The Hartree–Fock weight in hydrogen selenide, from energy moments

Hydrogen selenide, H₂Se, lies in the yz plane, with z pointing from Se along the bisector of its two equal bonds. It has Se–H = 1.48 Å and ∠HSeH = 91°. Ĥ is the Coulomb Hamiltonian of 8 electrons (28 more are frozen) in 6 orbitals: 8a₁² 4b₂² 9a₁² 4b₁² of Hartree–Fock (RHF) in cc-pVDZ, and the 2 virtual combinations closest to the STO-3G space. Its rounded integrals define a finite-basis problem, not the continuum one. Energies are in mEh, with totals counted from E(RHF) = −2400.971 Eh. The Fock levels are 8a₁ −925 (77% on Se), 4b₂ −547 (53% on H), 9a₁ −474 (76% on Se), 4b₁ −356 (100% on Se), 5b₂ 288 (52% on Se) and 10a₁ 380 (54% on H). Percentages are uncertified weights of orbitals on sets of like atoms and, below, of vectors in excitations i → a of the RHF determinant (only the largest are listed).

ψ is the lowest of 37 ¹A₁ states (in C₂v), with energy E₀. Bound w = |⟨Φ|ψ⟩|², for the RHF determinant Φ, from its Lanczos coefficients a_k (diagonal) and b_k, which encode its energy moments, and a sharp floor under the second level. Bounds are rounded outwards. Widths are taken from the printed bounds; other table entries, intermediate steps and diagnostics use unrounded values.

As exceptions, (V/D)², the share of the variance and the share of the slack come from the printed numbers.

The second ¹A₁ level (50% 9a₁ → 10a₁), rounded down, is β = 479. A verified Cholesky factorization of Ĥ − β plus a rank-one term proves that only ψ lies below it (this step needs the whole matrix, and is not timed below). So w is Φ's whole weight below 479. These are the heaviest excitations in ψ, each with the norm V and mean energy D of its part of ĤΦ, and the first-order weight (V/D)² (all uncertified):
excitation | coupling V | energy D | (V/D)² | weight in ψ
4b₂ 9a₁ → 5b₂ 10a₁ | 103 | 1164 | 0.0078 | 0.010
4b₂² → 5b₂² | 87 | 1067 | 0.0066 | 0.0064
9a₁² → 5b₂² | 62 | 966 | 0.0041 | 0.0036
4b₂² → 10a₁² | 65 | 1201 | 0.0029 | 0.0027
9a₁² → 10a₁² | 57 | 1205 | 0.0022 | 0.0023

Their V² make up 72% of the variance, b₁² = 202.62². With a₁ = 0, Cantelli's inequality gives w ≥ 479²/(479² + 202.62²) ≈ 0.848. Next, a₂ = 1246.24, so the Ritz values are 623.12 ∓ √(623.12² + 202.62²) = −32.12 and 1278.36. As E₀ is below the first, averaging (Ĥ − 1278.36)² in Φ gives w ≤ (202.62² + 1278.36²)/1310.48² ≈ 0.976 (Gauss). For the other side, the pivots of the Lanczos matrix minus β start from d₁ = −479, with d₂ = 1246.24 − 479 + 202.62²/479 = 852.9. Closing the chain with a* = β + b₂²/d₂ = 479 + 412.25²/852.9 = 678.3 makes β an eigenvalue, with the levels −39.2, 479 and 1484.6 (Gauss–Radau) and the lowest eigenvector (1, −0.1932, 0.1110). No spectrum with these moments has less weight below β (Chebyshev–Markov–Stieltjes), so w ≥ 1/(1 + 0.1932² + 0.1110²) ≈ 0.952.

Repeating this for 6 steps (0.1 ms to find a_k and b_k), the lowest levels also enclose E₀ (Lehmann, Ritz). The last column uses the uncertified w = 0.96970:
k | a_k | b_k | d_k | a* | E₀ ≥ | E₀ ≤ | w ≥ | w ≤ | width/(1 − w)
1 | 0 | 203 | −479 | 393 | −85.8 | 0 | 0.848 | 1 | 5.0
2 | 1246 | 412 | 853 | 678 | −39.2 | −32.1 | 0.952 | 0.976 | 0.79
3 | 1917 | 589 | 1239 | 759 | −35.12 | −34.39 | 0.9676 | 0.9708 | 0.11
4 | 2100 | 790 | 1340 | 945 | −34.73 | −34.61 | 0.96946 | 0.97007 | 0.020
5 | 1616 | 637 | 671 | 1084 | −34.694 | −34.673 | 0.96967 | 0.96982 | 0.0050
6 | 1495 | 541 | 411 | 1192 | −34.6904 | −34.6871 | 0.969698 | 0.969727 | 0.00096

At k = 3, 66% of the slack is in the lower bound, whose spectrum puts 0.0073 at 479. The true second level has 0.00076, and the heaviest excited levels have 0.0062 at 971 (31% 9a₁² → 5b₂²), 0.0048 at 982 (55% 4b₁² → 10a₁²) and 0.010 at 1117 (35% 4b₂² → 10a₁²), uncertified. Lowering β to 222 or 68 would leave w ≥ 0.9614 or 0.926. Knowing E₀ = −34.69 would give Eckart's w ≥ 479/513.69 ≈ 0.932, and Gordon's w ≤ 1/(1 + (34.69/202.62)²) ≈ 0.972, and then [0.9668, 0.9700] at k = 2, [0.96946, 0.96979] at k = 3 and [0.969674, 0.969722] at k = 4.

Varying ∠HSeH, with new orbitals each time:
∠HSeH | b₁ | a₂ | b₂ | β | w ≥ (Cantelli) | w at k = 2 | w later | heaviest excitation
91° | 203 | 1246 | 412 | 479 | 0.848 | [0.952, 0.976] | [0.9676, 0.9708] at k = 3 | 1.0% 4b₂ 9a₁ → 5b₂ 10a₁
120° | 203 | 1240 | 423 | 375 | 0.773 | [0.940, 0.976] | [0.9679, 0.9692] at k = 4 | 1.1% 4b₂ 9a₁ → 10a₁ 5b₂
140° | 205 | 1217 | 457 | 260 | 0.615 | [0.902, 0.974] | [0.9609, 0.9649] at k = 4 | 1.1% 4b₂ 9a₁ → 10a₁ 5b₂
160° | 204 | 1196 | 490 | 144 | 0.331 | [0.791, 0.974] | [0.9534, 0.9564] at k = 6 | 1.2% 4b₂² → 10a₁²